# A lower bound for every wave function made of electron pairs in fixed orbitals: two empty orbitals and two lone pairs of Be₂ at 3.15 Å

Be₂, with its nuclei 3.15 Å apart along z. We keep 4 electrons in 4 localized RHF/cc-pVTZ orbitals, and freeze the other 4. Filled in the mean field: 1 = s(Be2), 2 = s(Be1). Empty: 3 = p(Be2), 4 = p(Be1). Only h_pp and the Coulomb and exchange integrals are kept, as no others matter below.

H = Σ h_pq E_pq + ½ Σ (pq|rs) (E_pq E_rs − δ_qr E_ps), where E_pq = a†_p↑ a_q↑ + a†_p↓ a_q↓. It is defined by these rounded integrals, in units of 5 millihartree, with h_pq = h_qp and (pq|rs) = (qp|rs) = (rs|pq). Any others are zero.
h11 = −197, h22 = −197, h33 = −167, h44 = −167
(11|11) = 68, (11|22) = 34, (11|33) = 69, (11|44) = 36, (22|22) = 68, (22|33) = 36, (22|44) = 69, (33|33) = 75, (33|44) = 38, (44|44) = 75
(12|12) = 1, (13|13) = 14, (14|14) = 3, (23|23) = 3, (24|24) = 14, (34|34) = 1

Proved bounds are rounded outwards, the gaps between them come from the printed numbers, and a number after “at most” is rounded up. Means, estimates and other approximate numbers below are rounded one at a time, so a list of them can miss its exact total in the last digit, and one that shows as zero may just be small.

Let E be the lowest energy of 4 electrons among states in which each of these orbitals is either empty or doubly occupied (seniority zero). They include perfect pairing, the antisymmetrized geminal power and pair coupled cluster in these orbitals, so a lower bound on E limits the expectation value of H in any of those wave functions.

## Pairs as hard-core bosons

Let b_p = a_p↓ a_p↑ and N_p = b_p†b_p, which is 0 or 1. The b of different orbitals commute, and b_p b_p† = 1 − N_p. On these states
H = Σ_p (2 h_pp + (pp|pp)) N_p + Σ_{p<q} (4 (pp|qq) − 2 K_pq) N_p N_q + Σ_{p<q} K_pq (b_p†b_q + b_q†b_p),
with K_pq = (pq|pq). Count departures from the mean-field state Φ by x_i = 1 − N_i for its filled orbitals and x_a = N_a for its empty ones. Then the first two sums are
D = −518 + 192 x1 + 192 x2 + 127 x3 + 127 x4 + 134 x1x2 − 248 x1x3 − 138 x1x4 − 138 x2x3 − 248 x2x4 + 150 x3x4

## A trial state

Moving a pair from i to a raises D by some Δ. If that were the only excitation, it would have the amplitude −t, with t = K/(Δ/2 + √(Δ²/4 + K²)), and would lower the energy by K t. These are the main ones.

| i → a | K | Δ | t | K t |
| --- | --- | --- | --- | --- |
| 1 → 3 | 14 | 71 | 0.190 | 2.66 |
| 1 → 4 | 3 | 181 | 0.017 | 0.05 |
| 2 → 3 | 3 | 181 | 0.017 | 0.05 |
| 2 → 4 | 14 | 71 | 0.190 | 2.66 |

Tuning the amplitudes numerically for the lowest energy gives
ψ = exp(−0.19 b3†b1 − 0.01 b4†b1 − 0.01 b3†b2 − 0.19 b4†b2) Φ.
Summing exactly over its 6 configurations gives ⟨x⟩ ≈ (0.035, 0.035, 0.035, 0.035). D has the mean −513.008 and the hops −10.369, both rounded up, so E ≤ −523.37.

## A nearly linear bound on D

The squares will need a positive multiple of each x, so first get rid of most of D's products. They are large, but they are nearly those of the square of the total charge. With y_i = −x_i and y_a = x_a, the sum Σ y is zero, so we may subtract (Σ λ_p y_p)(Σ y). That takes λ_p + λ_q from the coefficient of each y_p y_q, and λ_p from that of x_p, as x² = x. If every y_p y_q had the same coefficient, taking each λ to be half of it would remove them all. In general we tune the λ numerically for the best final bound, together with the bounds on the products that remain. That tuning allows the square of any combination of the b, or of the b†, and not only the simpler squares in the next section. Tuning the λ, with general squares and nothing rounded, reaches a lower bound of about −523.52 (computed, not proved). With
λ = (67, 67, 75, 75),
D = −518 + 125 x1 + 125 x2 + 52 x3 + 52 x4 − 106 x1x3 + 4 x1x4 + 4 x2x3 − 106 x2x4
Keep each positive product k_ia x_i x_a whose filled and empty orbitals are joined by a hop, and drop the other positive products. Bound each negative one by its own x, using x_p (1 − x_q) ≥ 0:
−106 x1x3 ≥ −53 x1 − 53 x3, −106 x2x4 ≥ −53 x2 − 53 x4
That leaves
D ≥ −518 + 72 x1 + 72 x2 − x3 − x4 + 4 x1x4 + 4 x2x3

## Squares that vanish to first order

To first order in its amplitudes, a state like ψ is annihilated by B_i = b_i† + Σ_a t_ia b_a† and by B_a = b_a + Σ_i t_ia b_i. Subtract Σ z_p B_p†B_p from H. Subtract the square of b_i†b_a + t_ia too, with the weight k_ia, which uses up a kept product and costs k_ia t_ia². That removes the hop between i and a exactly if t_ia = K_ia/(z_i + z_a + k_ia). The squares of the B also contain z_p x_p + r_p (1 − x_p), where r_p = Σ_q z_q t_pq², which we round up, and the r are what lowers the bound. A hop c between two filled or two empty orbitals becomes a square when |c| (x_p + x_q) is added, so that is taken from the x too. The z should be as large as all this allows. Subtracting μ Σ y trades the filled orbitals' coefficients against the empty ones'. The numerically tuned value μ = −37 leaves room for
z = (35.9, 35.9, 36.9, 36.9)
B1 = b1† + (14/72.8) b3† + (3/76.8) b4†
B2 = b2† + (3/76.8) b3† + (14/72.8) b4†
B3 = b3 + (14/72.8) b1 + (3/76.8) b2
B4 = b4 + (3/76.8) b1 + (14/72.8) b2

The squares' cross terms also change the hops between two filled or two empty orbitals, to c = K_pq − Σ_s z_s t_ps t_qs. The table below adds up their unrounded sizes for each orbital, and rounds up. The c are about
0.45 for 1–2, 0.46 for 3–4

| orbital | coefficient of x, with μ | z | r | sizes of its leftover hops | what is left |
| --- | --- | --- | --- | --- | --- |
| 1 | 35 | 35.9 | 1.421 | 0.45 | 0.071 |
| 2 | 35 | 35.9 | 1.421 | 0.45 | 0.071 |
| 3 | 36 | 36.9 | 1.383 | 0.47 | 0.013 |
| 4 | 36 | 36.9 | 1.383 | 0.47 | 0.013 |

No leftover is negative. The terms k t² add up to at most 0.013. Hence E ≥ −518 − 1.421 − 1.421 − 1.383 − 1.383 − 0.013 = −523.621.

The lower bound is at most 0.26 below the upper bound. Evaluating each nonnegative part in ψ shows where that slack lies.

| part | slack |
| --- | --- |
| the squares for the filled orbitals | 0.06 |
| the squares for the empty orbitals | 0.06 |
| the squares for the leftover hops | 0.07 |
| the squares of the b_i†b_a + t | 0.02 |
| the products that were dropped or bounded | 0.02 |
| the leftover terms in x, and rounding | 0.01 |
| rounding of the total and of the rows above | 0.02 |

We also tried paying for the hops 1–2 and 3–4 with squares of B_p + B_q, for an estimated gain of up to 0.21. But the bound rose by only about 0.031, so we stay with the simpler proof.

## Testing a natural-orbital functional

Piris's functional PNOF7 prescribes the means of x_p x_q and b_p†b_q directly, without a wave function. Pair the orbitals as 1–3 and 2–4, and let φ_p = √(⟨x_p⟩(1 − ⟨x_p⟩)). The two orbitals of a pair are excited together, with ⟨b_i†b_a⟩ = −φ_i. Orbitals of different pairs are excited independently, and yet have ⟨b_p†b_q⟩ = −φ_p φ_q. With ⟨x⟩ = 0.042 and 0.042 for the pairs, which is near its minimum, and 0 for any other orbital, its energy is about −523.90. That is below the bound, so no paired state has these means, and some part of the proof must be negative for them.

| part | value for PNOF7 |
| --- | --- |
| the squares for the filled orbitals | −0.14 |
| the squares for the empty orbitals | −0.15 |
| the squares for the leftover hops | 0.00 |
| the squares of the b_i†b_a + t | 0.00 |
| the products that were dropped or bounded | 0.00 |
| the leftover terms in x, and rounding | 0.01 |

## Result

So, rounding outwards, −523.63 ≤ E ≤ −523.37 is proved for this Hamiltonian. The window is 0.26 wide (about 1.3 millihartree), against the 5.37 by which the upper bound lies below the mean-field determinant. Diagonalizing in floating point gives E ≈ −523.39, which isn't part of the proof.

# The same method for 6 electrons in 5 orbitals of the singlet [CH]N=CO with its C3–O bond stretched to 1.55 Å

The singlet C₂H₃NO (SMILES [CH]N=CO, with its heavy atoms numbered from the left), with its C3–O bond stretched from 1.36 to 1.55 Å. Bond lengths in Å: C3–H6 1.08. We keep 6 electrons in 5 delocalized RHF/6-31G* orbitals, named by their main parts, and freeze the other 24. Filled in the mean field: 1 = sp(O) + σ(C3–H6) + σ(C3–O), 2 = sp(O) − σ(C3–H6), 3 = sp(O) + σ(C3–H6) − σ(C3–O). Empty: 4 = σ*(C3–O), 5 = σ*(C3–H6). Only h_pp and the Coulomb and exchange integrals are kept, as no others matter below.

H = Σ h_pq E_pq + ½ Σ (pq|rs) (E_pq E_rs − δ_qr E_ps), where E_pq = a†_p↑ a_q↑ + a†_p↓ a_q↓. It is defined by these rounded integrals, in units of 10 millihartree, with h_pq = h_qp and (pq|rs) = (qp|rs) = (rs|pq). Any others are zero.
h11 = −365, h22 = −283, h33 = −297, h44 = −252, h55 = −174
(11|11) = 73, (11|22) = 43, (11|33) = 59, (11|44) = 60, (11|55) = 36, (22|22) = 60, (22|33) = 40, (22|44) = 46, (22|55) = 57, (33|33) = 59, (33|44) = 53, (33|55) = 35, (44|44) = 62, (44|55) = 45, (55|55) = 62
(12|12) = 9, (13|13) = 9, (14|14) = 10, (15|15) = 1, (23|23) = 9, (24|24) = 4, (25|25) = 11, (34|34) = 10, (35|35) = 4, (45|45) = 5

Let E be the lowest energy of 6 electrons among states in which each of these orbitals is either empty or doubly occupied (seniority zero).

## Pairs as hard-core bosons

On these states
H = Σ_p (2 h_pp + (pp|pp)) N_p + Σ_{p<q} (4 (pp|qq) − 2 K_pq) N_p N_q + Σ_{p<q} K_pq (b_p†b_q + b_q†b_p),
with K_pq = (pq|pq). Count departures from the mean-field state Φ by x_i = 1 − N_i for its filled orbitals and x_a = N_a for its empty ones. Then the first two sums are
D = −1184 + 285 x1 + 210 x2 + 175 x3 + 146 x4 + 194 x5 + 154 x1x2 + 218 x1x3 − 220 x1x4 − 142 x1x5 + 142 x2x3 − 176 x2x4 − 206 x2x5 − 192 x3x4 − 132 x3x5 + 170 x4x5

## A trial state

| i → a | K | Δ | t | K t |
| --- | --- | --- | --- | --- |
| 1 → 4 | 10 | 211 | 0.047 | 0.47 |
| 1 → 5 | 1 | 337 | 0.003 | 0.00 |
| 2 → 4 | 4 | 180 | 0.022 | 0.09 |
| 2 → 5 | 11 | 198 | 0.055 | 0.61 |
| 3 → 4 | 10 | 129 | 0.077 | 0.77 |
| 3 → 5 | 4 | 237 | 0.017 | 0.07 |

Tuning the amplitudes numerically for the lowest energy gives
ψ = exp(−0.04 b4†b1 − 0.01 b4†b2 − 0.05 b5†b2 − 0.07 b4†b3 − 0.01 b5†b3) Φ.
Summing exactly over its 9 configurations gives ⟨x⟩ ≈ (0.002, 0.003, 0.005, 0.007, 0.003). D has the mean −1182.50 and the hops −3.35, both rounded up, so E ≤ −1185.85.

## A nearly linear bound on D

With y_i = −x_i and y_a = x_a, the sum Σ y is zero, so we may subtract (Σ λ_p y_p)(Σ y). Tuning the λ, with general squares and nothing rounded, reaches a lower bound of about −1185.89 (computed, not proved). With
λ = (91, 63, 79, 113, 57),
D = −1184 + 194 x1 + 147 x2 + 96 x3 + 33 x4 + 137 x5 + 48 x1x3 − 16 x1x4 + 6 x1x5 − 86 x2x5 + 4 x3x5
Keep each positive product k_ia x_i x_a whose filled and empty orbitals are joined by a hop, and drop the other positive products. Bound each negative one by its own x, using x_p (1 − x_q) ≥ 0:
−16 x1x4 ≥ −16 x1, −86 x2x5 ≥ −28 x2 − 58 x5
That leaves
D ≥ −1184 + 178 x1 + 119 x2 + 96 x3 + 33 x4 + 79 x5 + 6 x1x5 + 4 x3x5

## Squares that vanish to first order

Subtract Σ z_p B_p†B_p from H. Subtract the square of b_i†b_a + t_ia too, with the weight k_ia, which uses up a kept product and costs k_ia t_ia². That removes the hop between i and a exactly if t_ia = K_ia/(z_i + z_a + k_ia). The numerically tuned value μ = −25 leaves room for
z = (135.5, 76.8, 54, 54.1, 99.6)
B1 = b1† + (10/189.6) b4† + (1/241.1) b5†
B2 = b2† + (4/130.9) b4† + (11/176.4) b5†
B3 = b3† + (10/108.1) b4† + (4/157.6) b5†
B4 = b4 + (10/189.6) b1 + (4/130.9) b2 + (10/108.1) b3
B5 = b5 + (1/241.1) b1 + (11/176.4) b2 + (4/157.6) b3

The squares' cross terms also change the hops between two filled or two empty orbitals, to c = K_pq − Σ_s z_s t_ps t_qs. The table below adds up their unrounded sizes for each orbital, and rounds up. The c are about
8.89 for 1–2, 8.73 for 1–3, 8.69 for 2–3, 4.70 for 4–5

| orbital | coefficient of x, with μ | z | r | sizes of its leftover hops | what is left |
| --- | --- | --- | --- | --- | --- |
| 1 | 153 | 135.5 | 0.153 | 17.62 | 0.033 |
| 2 | 94 | 76.8 | 0.438 | 17.58 | 0.058 |
| 3 | 71 | 54 | 0.528 | 17.42 | 0.108 |
| 4 | 58 | 54.1 | 0.911 | 4.7 | 0.111 |
| 5 | 104 | 99.6 | 0.336 | 4.7 | 0.036 |

No leftover is negative. The terms k t² add up to at most 0.003. Hence E ≥ −1184 − 0.153 − 0.438 − 0.528 − 0.911 − 0.336 − 0.003 = −1186.369.

The lower bound is at most 0.52 below the upper bound.

| part | slack |
| --- | --- |
| the squares for the filled orbitals | 0.11 |
| the squares for the empty orbitals | 0.10 |
| the squares for the leftover hops | 0.29 |
| the squares of the b_i†b_a + t | 0.00 |
| the products that were dropped or bounded | 0.01 |
| the leftover terms in x, and rounding | 0.00 |
| rounding of the total and of the rows above | 0.01 |

## Putting the other hops to work

A hop K between two filled or two empty orbitals was paid for by the plain square of b_p + b_q or its adjoint, which doesn't vanish on ψ. Use the square of B_p + B_q instead. It pays for part of the main hops as well, and should win back up to about K Σ_s (t_ps + t_qs)².

| hop | K | estimated gain |
| --- | --- | --- |
| 1–2 | 9 | 0.10 |
| 1–3 | 9 | 0.20 |
| 2–3 | 9 | 0.21 |
| 4–5 | 5 | 0.13 |

Do this for 1–2, 1–3, 2–3 and 4–5. So subtract Σ Z_pq B_p†B_q, where the matrix Z has z on its diagonal and these K off it, and is positive definite. The amplitudes must now solve Σ_j Z_ij t_ja + Σ_b t_ib Z_ba + k_ia t_ia = K_ia, and r_p = Σ t_pq Z_qs t_sp. With μ = −31, take
z = (146.8, 88, 64.9, 64.4, 110)
B1 = b1† + 0.0435 b4† + 0.0005 b5†
B2 = b2† + 0.0176 b4† + 0.0543 b5†
B3 = b3† + 0.0724 b4† + 0.0176 b5†
B4 = b4 + 0.0435 b1 + 0.0176 b2 + 0.0724 b3
B5 = b5 + 0.0005 b1 + 0.0543 b2 + 0.0176 b3

The squares' cross terms also change the hops between two filled or two empty orbitals, to c = K_pq − Z_pq − Σ t_ps Z_su t_uq. The table below adds up their unrounded sizes for each orbital, and rounds up. The c are about
−0.06 for 1–2, −0.21 for 1–3, −0.21 for 2–3, −0.24 for 4–5

| orbital | coefficient of x, with μ | z | r | sizes of its leftover hops | what is left |
| --- | --- | --- | --- | --- | --- |
| 1 | 147 | 146.8 | 0.123 | 0.28 | 0.043 |
| 2 | 88 | 88 | 0.354 | 0.28 | 0.074 |
| 3 | 65 | 64.9 | 0.385 | 0.42 | 0.065 |
| 4 | 64 | 64.4 | 0.739 | 0.24 | 0.099 |
| 5 | 110 | 110 | 0.298 | 0.24 | 0.058 |

No leftover is negative. Rounding the amplitudes leaves hops between filled and empty orbitals whose sizes add up to at most 0.015. The terms k t² add up to at most 0.002. Hence E ≥ −1184 − 0.123 − 0.354 − 0.385 − 0.739 − 0.298 − 0.015 − 0.002 = −1185.916.

The lower bound is at most 0.07 below the upper bound.

| part | slack |
| --- | --- |
| the squares for the filled orbitals | 0.01 |
| the squares for the empty orbitals | 0.02 |
| the squares for the leftover hops | 0.00 |
| the squares of the b_i†b_a + t | 0.00 |
| the products that were dropped or bounded | 0.01 |
| the leftover terms in x, and rounding | 0.02 |
| rounding of the total and of the rows above | 0.01 |

## Testing a natural-orbital functional

Piris's functional PNOF7 prescribes the means of x_p x_q and b_p†b_q directly, without a wave function. Pair the orbitals as 2–5 and 3–4, and let φ_p = √(⟨x_p⟩(1 − ⟨x_p⟩)). With ⟨x⟩ = 0.004 and 0.008 for the pairs, which is near its minimum, and 0 for any other orbital, its energy is about −1185.59. That is above the proved bound, so this test doesn't rule these means out.

## Result

So, rounding outwards, −1185.92 ≤ E ≤ −1185.85 is proved for this Hamiltonian. The window is 0.07 wide (about 0.70 millihartree), against the 1.85 by which the upper bound lies below the mean-field determinant. Diagonalizing in floating point gives E ≈ −1185.87, which isn't part of the proof.